Five electrons on a sphere

Five electrons move on a continuous sphere of radius R = 0.3 bohr. In units of R and ħ²/mR², and with angular momenta l, H = Σ½lᵢ² + ΣV over ten pairs, with V = 0.3/r along the chord r. E is the lowest level of symmetry ²D°.

Bounds are rounded outwards (lower ones down, upper ones up); a tiny safety margin can shift even round values. Gaps come from the printed numbers.

Shells l = 0, 1, 2, 3, … have energies 0, 1, 3, 6, … This symmetry first occurs in the configuration s²p³, and has 1, 5, 3, 2, 8, 12, 19, … multiplets at kinetic energies 3, 6, 7, 8, 9, 10, 11, … So r ≤ 2 gives E ≥ 3 + 10 × 0.15 = 4.5.

In Legendre polynomials 1/r = ΣPₖ and r = 4/3 − (4/5)P₁ − (4/21)P₂ − … By exchange symmetry and angular momentum J, that state and the first of some other symmetries have these numbers of pairs.
pair | J | ⟨1/r⟩ = ⟨P₀⟩ + ⟨P₁⟩ + … | ⟨r⟩ | ²D° | ²P° | ⁴S° | ²Dᵉ
s², symmetric | 0 | 1 | 4/3 | 1 | 1 | 1 | 0
sp, antisymmetric | 1 | 1 − 1/3 = 2/3 | 8/5 | 9/2 | 9/2 | 9/2 | 3
sp, symmetric | 1 | 1 + 1/3 = 4/3 | 16/15 | 3/2 | 3/2 | 3/2 | 1
p², antisymmetric | 1 | 1 + 0 − 1/5 = 4/5 | 48/35 | 3/2 | 3/2 | 3 | 3
p², symmetric | 0 | 1 + 0 + 2/5 = 7/5 | 44/35 | 0 | 2/3 | 0 | 1/3
p², symmetric | 2 | 1 + 0 + 1/25 = 26/25 | 232/175 | 3/2 | 5/6 | 0 | 8/3
For ²D°, first order is 3 + 0.3 × (1.0000 + 3.0000 + 2.0000 + 1.2000 + 1.5600), so E ≤ 5.629. Bazley's V ≥ Π(ΠV⁻¹Π)⁻¹Π, with Π projecting on this configuration, puts 1/⟨r⟩ for ⟨1/r⟩, giving 3 + 0.3 × (0.7500 + 2.8125 + 1.4063 + 1.0938 + 1.1315) ≈ 5.158. The untouched levels start at 6, so E ≥ 5.158.

Projecting V + c on all products under a kinetic cut leaves the others above cut − 10c. For example 1/(V + 1.4) ≈ 0.600 − 0.0795P₁ − 0.0602P₂ − 0.0477P₃ − … Against Rayleigh–Ritz there, relative to the Coulomb shift 2.58:
cut | multiplets | c | lower | upper | gap | time
8 | 9 | 0.2 | 5.411 | 5.602 | 7.4% | 60 ms
10 | 19 | 0.4 | 5.451 | 5.595 | 5.6% | 0.14 s
13 | 54 | 0.7 | 5.484 | 5.589 | 4.1% | 0.25 s
16 | 131 | 1 | 5.504 | 5.586 | 3.2% | 0.63 s
20 | 303 | 1.4 | 5.517 | 5.584 | 2.6% | 2.9 s
At the last cut c = 0 would give 5.473. Altogether 5.517 ≤ E ≤ 5.584. In the trial state's main configurations, the projected (and trial) state has weight 0.993 (0.990) in s²p³, 0.005 (0.006) in sp³d and 0.001 (0.001) in s²pd², and its pairs average P₁ ≈ −0.115 (−0.116), P₂ ≈ −0.031 (−0.034) and P₃ ≈ −0.002 (−0.003).

The same method encloses those other symmetries' lowest levels.
symmetry | first in | first order | lowest level | against E
²P° | s²p³ | 3 + 0.3 × (1.0000 + 3.0000 + 2.0000 + 1.2000 + 0.9333 + 0.8667) ≈ 5.700 | [5.554, 5.652] | order undecided
⁴S° | s²p³ | 3 + 0.3 × (1.0000 + 3.0000 + 2.0000 + 2.4000) ≈ 5.520 | [5.430, 5.488] | 0.029 to 0.154 below
²Dᵉ | sp⁴ | 4 + 0.3 × (2.0000 + 1.3333 + 2.4000 + 0.4667 + 2.7733) ≈ 6.692 | [6.543, 6.625] | 0.959 to 1.108 above